The best order of 5 unequal ions in a linear harmonic trap

5 classical particles move on the x axis: 4 of kind A (charge q = 2, trap energy x²) and 1 of kind B (charge q = 9, trap energy 4.5x²). A pair at distance r adds qq′/r. Find the order in the ground state, and enclose its energy E₀.

Bounds, including the cost of other orders, are rounded outwards (lower ones down, upper ones up), and the closest rival's energy down and its slack up. Percentages come from the printed bounds.

Clusters first. Write each trap energy as kx²/2. The k total 17, so Lagrange's identity bounds the trap energy below by Σ_pairs kk′r²/34, and each pair can be minimized alone.
pair | number | energy | best r | minimum
AA | 6 | (2/17)r² + 4/r | 2.571 | 2.3335
AB | 4 | (9/17)r² + 18/r | 2.571 | 10.5006
So E₀ ≥ 56.00. The sum of a triple's three such pair energies has the minimum (certified as below) AAA 7.810 (×4), ABA 24.611 (×6). Each pair lies in 3 triples, and dividing the total by 3 gives E₀ ≥ 59.63. The 5 clusters of 4, divided by 3, give 63.63.

In a fixed order each pair energy is convex in x′ − x, so it lies above its tangent at trial positions, a constant force qq′/r². The particles then decouple. With G the net force on one from the others, minimizing kx²/2 − Gx gives E ≥ E_trial − Σ (kx − G)²/(2k) for that whole order. Take AABAA at −2.8, −1.7, 0, 1.7, 2.8. For each later particle, a row gives the distance, the pair energy and the force on that particle.
A₁ | 1.1, 3.6364, 3.306 | 2.8, 6.4286, 2.296 | 4.5, 0.8889, 0.198 | 5.6, 0.7143, 0.128
A₂ | 1.7, 10.5882, 6.228 | 3.4, 1.1765, 0.346 | 4.5, 0.8889, 0.198
B₃ | 1.7, 10.5882, 6.228 | 2.8, 6.4286, 2.296
A₄ | 1.1, 3.6364, 3.306
particle | G | kx | slack
A₁ | −5.928 | −5.6 | 0.0269
A₂ | −3.466 | −3.4 | 0.00109
B₃ | 0 | 0 | 0
A₄ | 3.466 | 3.4 | 0.00109
A₅ | 5.928 | 5.6 | 0.0269
The rows' pair energies sum to 11.6682 + 12.6536 + 17.0168 + 3.6364, and the trap adds 21.4600. The minimum for AABAA is therefore in [66.379, 66.435].

trial for AABAA | lower | upper | gap/E₀
equal spacing 1.4 from −2.8, matched to the equilibrium | 54 | 68 | 21%
equilibrium rounded to 0.1 | 66.379 | 66.435 | 0.084%
equilibrium rounded to 0.01 | 66.4168 | 66.4184 | 0.0024%
equilibrium rounded to 0.001 | 66.418156 | 66.418175 | 2.9×10⁻⁵%
Measured from the final upper bound, the cluster bounds leave 16%, 10% and 4.2%.

The closest rival, AAABA, taken at −3, −1.9, −0.9, 0.7, 2.7, has the unbalanced forces 0.349, 0.254, −0.633, 0.209, −0.279, so it can't go below its energy less its slack, 67.176 − 0.169 = 67.007. Certifying all 3 orders (up to reflection) at their equilibria, in interval arithmetic, took under 0.01 s.
rank | order | spacings | E, at least
1 | AABAA | 1.13, 1.72, 1.72, 1.13 | 66.418172
2 | AAABA | 1.07, 0.96, 1.62, 1.96 | 67.153
3 | AAAAB | 1.05, 0.91, 0.89, 1.59 | 69.53
The first equilibrium's energy is at most 66.418173. So 66.418172 ≤ E₀ ≤ 66.418173, and the ground state is AABAA. Any inequivalent order costs at least 0.73 more, about 1.1% of E₀.